Do 6fσ and 6hσ cross in NHe⁸⁺?

An electron in ℝ³ has H = −½Δ − 7/r_A − 2/r_B in atomic units, with A and B fixed R apart. In ξ = (r_A+r_B)/R and η = (r_B−r_A)/R, the level 6fσ has axial angular momentum m = 0, 2 nodes in ξ and 3 nodes in η, and 6hσ has m = 0, no node in ξ and 5 nodes in η (the names are those of the united atom). Are their energies E(R) ever equal?

Bounds are rounded outwards (lower ones down, upper ones up). The column "apart by at least" and the percentage come from the printed bounds.

6fσ starts from charge 9's 6f as −9/8 − (1/30)R². 3sσ, 4pσ, 5dσ and 6fσ never cross, so at large R they end at −49/18 (n = 3 on A), −49/32 (n = 4 on A), −49/50 (n = 5 on A) and −49/72 (n = 6 on A), 6fσ with parabolic numbers n₁ = 2, n₂ = 3. There it is about −49/72 − 2/R − 18/(7R²).
6hσ starts from charge 9's 6h as −9/8 − 0.008159R². The levels 1sσ, 2pσ, … differ only in η nodes and never cross. At large R the first 5 go to A's n = 1 to 4 and B's n = 1, so 6hσ ends at −49/50 on A, with n = 5 and parabolic numbers n₁ = 0, n₂ = 4. There it is about −49/50 − 2/R − 60/(7R²).
These series put 6fσ lower at small R and 6hσ lower at large R.

With E = −2p²/R², 2r_Ar_B(H−E) is the sum of X = −∂(ξ²−1)∂ + p²(ξ²−1) − 9Rξ on ξ > 1 and Y = −∂(1−η²)∂ + p²(1−η²) − 5Rη on |η| < 1. 6fσ pairs X's third eigenvalue α with Y's fourth β, and 6hσ the lowest with the sixth. As α + β grows with p and vanishes at the level, a level is above a trial energy exactly when its α + β > 0 there. On Laguerre and Legendre series, X and Y are diagonal plus a sum of squares. Dropping the squares beyond a cut gives exact floors under α and β, and zeroing the coefficients beyond it gives ceilings.
At R = 2.5 and p = 1.95, 6fσ has α ≤ −16.9 and β ≤ 15.7, so α + β ≤ −1.2; 6hσ has α ≥ −31.9 and β ≥ 32.5, so α + β ≥ 0.6. So 6fσ < −2(1.95/2.5)² < 6hσ.
At R = 4 and p = 3.2, 6fσ has α ≥ −19 and β ≥ 21, so α + β ≥ 2; 6hσ has α ≤ −37.8 and β ≤ 36.8, so α + β ≤ −1. So 6hσ < −2(3.2/4)² < 6fσ.
Hence they cross between 2.5 and 4. At 4, cuts at N Laguerre and L Legendre terms give:
N | L | 6hσ | 6fσ | apart by at least | time
4 | 7 | [−1.50, −1.23] | [−1.22, −1.15] | 0.01 | 8 ms
5 | 9 | [−1.377, −1.343] | [−1.181, −1.179] | 0.162 | 7 ms
5 | 11 | [−1.348, −1.346] | [−1.180, −1.179] | 0.166 | 7 ms

Bisecting [2.5, 4], with cuts that enclose each level to 1/30 of their difference before rounding:
R | 6fσ | 6hσ | lower | N, L (each the larger of the two levels')
3 | [−1.262, −1.260] | [−1.221, −1.220] | 6fσ | 5, 10
3.5 | [−1.223, −1.221] | [−1.274, −1.272] | 6hσ | 5, 10
3.2 | [−1.2464, −1.2462] | [−1.2390, −1.2388] | 6fσ | 6, 11
3.4 | [−1.231, −1.230] | [−1.262, −1.260] | 6hσ | 5, 10
3.3 | [−1.239, −1.238] | [−1.250, −1.249] | 6hσ | 6, 11
3.25 | [−1.2424, −1.2423] | [−1.2441, −1.2439] | 6hσ | 6, 11
3.22 | [−1.2447, −1.2446] | [−1.2410, −1.2408] | 6fσ | 6, 11
3.24 | [−1.24313, −1.24312] | [−1.24295, −1.24294] | 6fσ | 6, 12
A crossing lies in [3.24, 3.25], a range of 0.31%. The product RE falls as R grows, by the virial theorem, so the energy there is between 3.25×(−1.2424)/3.24 ≥ −1.2463 and 3.24×(−1.2431)/3.25 ≤ −1.2392, using long cuts for 6fσ's floor at 3.25 and its ceiling at 3.24.

There, uncertified, 6fσ has kinetic energy 0.989, ⟨ξ⟩ = 1.98 and ⟨η⟩ = −0.39 in its eigenfunctions of X and Y, and 6hσ has 1.578, 1.98 and −0.13, so the slopes differ by 0.589/3.24 ≈ 0.18. Both have m = 0, yet the non-crossing rule fails, because α is a further conserved quantity: about −18.1 for 6fσ and −34.3 for 6hσ.

Since RE falls, on a stretch [x, y] the difference 6fσ − 6hσ is at least (y × 6fσ's floor at y − x × 6hσ's ceiling at x)/y:
on [5.7, 8], (5.7×1.59 − 8×0.95)/8 ≥ 0.182;
on [4.5, 5.7], (4.5×1.43 − 5.7×1.05)/5.7 ≥ 0.0789;
on [4.03, 4.5], (4.03×1.35 − 4.5×1.14)/4.5 ≥ 0.0690;
on [4, 4.03], (4×1.34 − 4.03×1.18)/4.03 ≥ 0.150.
That excludes a crossing from 4 to 8.